Inner projections for two particles on a sphere around a magnetic monopole, with Rydberg-dressed repulsion

Two charged particles on a sphere that is pierced evenly by two flux quanta have H = ½(π₁² + π₂²) + V, with V = 50/(1 + r⁶) along the chord r, for unit radius. The π are kinetic momenta, every Landau level is kept, and there is no Zeeman term. E is the second level with total angular momentum 0, whose states are spatially symmetric.

Bounds are rounded outwards (lower ones down, upper ones up). Gaps come from the printed numbers.

Write the state as f(r) times the free state in the lowest Landau level. On f, H = 1 + K + V, and means ⟨…⟩ have the weight r⁵ on [0, 2]. Here Krᵏ = ¼k(k + 6) rᵏ − k(k + 4) rᵏ⁻², so Kr² = −12 + 4r² and Kr³ = −21r + (27/4)r³. Its levels are 0, 4, 10, 18, … ⟨Krᵏ⟩ = 0 and ⟨r⟩ = 12/7 give ⟨r²⟩ = 3, ⟨r³⟩ = 16/3, ⟨r⁴⟩ = 48/5, ⟨r⁵⟩ = 192/11, ⟨r⁶⟩ = 32, ⟨r⁷⟩ = 768/13, ⟨r⁸⟩ = 768/7, ⟨r⁹⟩ = 1024/5, ⟨r¹⁰⟩ = 384, ⟨r¹¹⟩ = 12288/17 and ⟨r¹²⟩ = 4096/3.

Schwarz's inequality gives V ≥ |g⟩⟨g|/⟨g²/V⟩ for any g. Choosing g = (K − ε)f makes this weaker repulsion solvable: it lifts as many of K's levels above ε as the quadratic form G = ⟨fg⟩ + ⟨g²/V⟩ has negative directions. Try f = 1 − (1/3)r², with Kf = 4 − (4/3)r² and 1/V = (1 + r⁶)/50:
⟨f²⟩ = ⟨1 − (2/3)r² + (1/9)r⁴⟩ = 1 − 2 + 16/15 = 1/15
⟨(1 + r⁶)f²⟩ = ⟨1 − (2/3)r² + (1/9)r⁴ + r⁶ − (2/3)r⁸ + (1/9)r¹⁰⟩ = 167/105.
So G = (167/5250)(ε − 4)² − (1/15)(ε − 4), negative from 4.000 to 6.096. Hence E − 1 ≥ 6.095.

At ε = 8.73, one of two levels must be lifted:
f = 1 − 2.341r² + 1.112r³
g = 19.362 − 23.352r + 11.07293r² − 2.20176r³
⟨fg⟩ ≈ −0.383635
⟨g²/V⟩ ≈ 0.383322.
G ≈ −0.000313 < 0, so E − 1 ≥ 8.73. Bazley's projection on 2, 3, 4, 8 and 16 of K's eigenfunctions gives 8.106, 8.924, 8.996, 9.05700 and 9.057235245.

Building f from the first n of 1, r², r³, …, with Rayleigh–Ritz in the same, encloses E − 1. Gaps are relative to V's shift of this level, about 5.06.
n | lower | upper | gap | time
3 | 8.73 | 9.44 | 14% | 20 ms
4 | 9.033 | 9.063 | 0.59% | 20 ms
6 | 9.0547 | 9.0577 | 0.059% | 30 ms
8 | 9.05697 | 9.05727 | 0.0059% | 40 ms
12 | 9.0572321 | 9.0572356 | 6.9×10⁻⁵% | 80 ms
16 | 9.057235219 | 9.057235256 | 7.3×10⁻⁷% | 0.14 s
So, with Bazley's lower bound, 10.057235245 ≤ E ≤ 10.057235256.